A spin glass with unequal bonds on the diamond lattice, repeating every 24 sites

The infinite diamond lattice has sites (0,0,0), (1,1,1), repeated with periods (2,2,0), (2,0,2) and (0,2,2), with metric R² = x² + y² + z². Spins σ = ±1 have H = −Σ J σσ′, with bonds on the pairs at R² = 3. The couplings have periods (6,6,0), (4,0,4) and (0,4,4). A cell's sites are a (0,0,0), b (2,2,0), c (4,4,0), d (1,1,1), e (3,3,1), f (5,5,1), g (2,0,2), h (0,2,2), i (4,2,2), j (2,4,2), k (6,4,2), l (4,6,2), m (3,1,3), n (1,3,3), o (5,3,3), p (3,5,3), q (7,5,3), r (5,7,3), s (2,2,4), t (4,4,4), u (6,6,4), v (3,3,5), w (5,5,5), x (7,7,5). Two letters name a bond, which may cross into the next cell. Unless listed, J = 1.

Sample 1: J = −1 on cr, ei, gv, ot, pt, uw; J = −2 on ad, kq; J = 2 on cf, dg, dh, io, kx, ns, sv; J = −3 on an, cq, ej; J = 3 on am, gm, jn, lp, lr, lx, qu, tw, ux.
Sample 2: J = −1 on bo, bp, ce, cq, cr, hr, io, kx, lp, ot, sv; J = −2 on ej, hv, uw; J = 2 on af, bd, gv, tw; J = −3 on qu; J = 3 on be, dg, dh, ei, fk, gq, iw, jw, ko.
Sample 3: J = −1 on iw, jp, kx, lr, ns, qu, sv; J = −2 on cf, jn, lp, sx, ux; J = 2 on ad, dh, fk, hn, hr, ot, uw; J = −3 on an, ce; J = 3 on af, bd, cq, ej, fl, gq, im, jw, kq, lx.
Sample 4: J = −1 on am, ce, fl, jn, jp, jw, ko; J = −2 on dg; J = 2 on ad, an, bd, cf, dh, ej, hn; J = −3 on bo, cr, hr, kx, pt, ux; J = 3 on af, lx, ms, ns, sv, tw, uw.

Bound each sample's ground-state energy per cell, E₀, over all configurations of the infinite lattice.

Per cell, E = −S + 2W, where S is the sum of the strengths |J|, and W is that sum over the broken (positive) terms. A loop with a negative product of J is frustrated: it must break a bond. If such loops are weighted so that those through each term add to at most its strength, their total weight is at most W. Those tried here repeat no letter, and loops must close in the infinite lattice.

Sample 1 has S = 81. Its shortest candidates have 6 terms (adboim, adgvsn, adhrlf, adhvsm, afcqgm, afkxsn, amiwjn, bdgmie, bdhnje, bdhvto, becrlp, ceiokf, ceiwur, cejplf, cejwuq, cfkxur, cflxuq, cqgvhr, cqkxlr, fkqurl, gmiwtv, imsvto, iokxuw, jnsvtp, jplxuw, kotwuq), and the best weights give W ≥ 17/2. Breaking bd, cr, im, sv, uw in every cell and af, cf, fk, fl in 1/2 of the cells would pay for these, but gives adhrlxsm no break. Allowing up to 8 terms (66 candidates) gives 10.
The certificate puts weight 1 on adgvsn, afcqgm, bdhnje, cqkxlr, adhrlxsm; 1/2 on amiwjn, cflxuq, cejwuq, ceiokf, fkqurl, jnsvtp, amiobpjn, boiwuxlp, eiotvsnj, kotplruq. So E₀ ≥ −81 + 2·10 = −61.
Setting σ = +1 only on b, c, e, f, i, k, o, and reversing all spins with each step of (0,4,4), breaks ad, af, bd, cr, ei, fl, im, pt, uw, so W = 10 and E₀ = −61. The shortest loops proved 85% of W. A ground state can break terms with spare strength only at zero density, and here these are an, dg, ej, gm, hv, kx, lp, qu, tw, ux.

Sample 2 has S = 75. Its shortest candidates have 6 terms (adbpjn, adgvsn, adhrlf, afcqgm, afkxsn, amgvhn, bdgvtp, bdhnje, bdhvto, becqko, beiwtp, bejwto, boiwjp, ceiwur, cejplf, cejwuq, cqkxlr, eimsnj, eiotpj, fkqurl, gmsxuq, hnjwtv, hnsxur, hrlxsv, imsvto, iokxuw, jnsvtp, kotwuq), and the best weights give W ≥ 31/4. Allowing up to 8, 10 terms (68, 324 candidates) gives 25/3, 9.
The certificate puts weight 1 on adgvsn, beiwtp, bdhnje, iokxlpjw; 1/2 on afcqgm, bejwto, bdhvto, cejwuq, ceiwur, fkqurl, gmsxuq, dgqkflrh, afcrhvtwim, bdgquxsmie. So E₀ ≥ −75 + 2·9 = −57.
Setting σ = +1 only on j, m, p, r, s, u, x, and reversing all spins with each step of (4,0,4), breaks ce, gm, im, io, jn, lr, ns, ot, pt, so W = 9 and E₀ = −57. The shortest loops proved 86% of W. Strength is spare on af, dg, dh, ei, fk, gq, gv, hv, jw, ko, qu, uw.

Sample 3 has S = 84. Its shortest candidates have 6 terms (adbpjn, adgvsn, adhrlf, adhvsm, afcqgm, aflxsm, amgvhn, amiwjn, bdhnje, becqko, becrlp, beiwtp, cfkxur, cflxuq, dgmsnh, dgqurh, eiotpj, fkotpl, gmiwtv, gmsxuq, gqkxsv, hnjwtv, hnsxur, hrlxsv, imsvto, iokxuw, jplxuw, kotwuq), and the best weights give W ≥ 35/4. Breaking am, jp in 3/4 of the cells, be, ko, kx, lr, ns, qu, sv, tv in 1/2 of the cells and dh, fl, gm, jn, pt, ru, tw, ux in 1/4 of the cells would pay for these, but gives adboiwjn only 1/4 of a break. Allowing up to 8 terms (68 candidates) gives 10.
The certificate puts weight 3/2 on cejwuxlf; 1 on hnjwtv; 1/2 on adhrlf, adbpjn, aflxsm, becrlp, becqko, dgmsnh, dgqurh, eiotpj, fkotpl, gqkxsv, adhruqkf, adboiwjn, amgqcrhn, afkqgvsn, ceiwuxkf. So E₀ ≥ −84 + 2·10 = −64.
Setting σ = +1 only on c, h, n, o, p, r, t, u, v, w, x, and reversing all spins with each step of (4,0,4), breaks am, bp, dh, gv, hv, io, ko, ux, so W = 10 and E₀ = −64. The shortest loops proved 88% of W. Strength is spare on af, an, bd, cq, ej, gq, im, kq, lp, lx, ot, sx.

Sample 4 has S = 82. Its shortest candidates have 6 terms (adgqkf, adgvsn, adhvsm, afcqgm, afkxsn, amgvhn, amiwjn, bdgmie, bdhnje, bdhvto, becqko, beiwtp, boiwjp, bokxlp, cejplf, cfkxur, dgmsnh, eimsnj, fkotpl, fkqurl, gmsxuq, gqkxsv, hrlxsv, iokxuw, jnsvtp, jplxuw, kotwuq, lptwur), and the best weights give W ≥ 8.
The certificate puts weight 1 on adgvsn, kotwuq; 1/2 on adhvsm, afcqgm, afkxsn, beiwtp, boiwjp, bdhnje, cfkxur, dgmsnh, eimsnj, hrlxsv, jplxuw, lptwur. So E₀ ≥ −82 + 2·8 = −66.
Setting σ = +1 only on c, f, g, p, x, and reversing all spins with each step of (6,6,0) or (4,0,4), breaks bp, fk, gm, gv, hv, jn, ko, lp, so W = 8 and E₀ = −66.

All this took 1 s.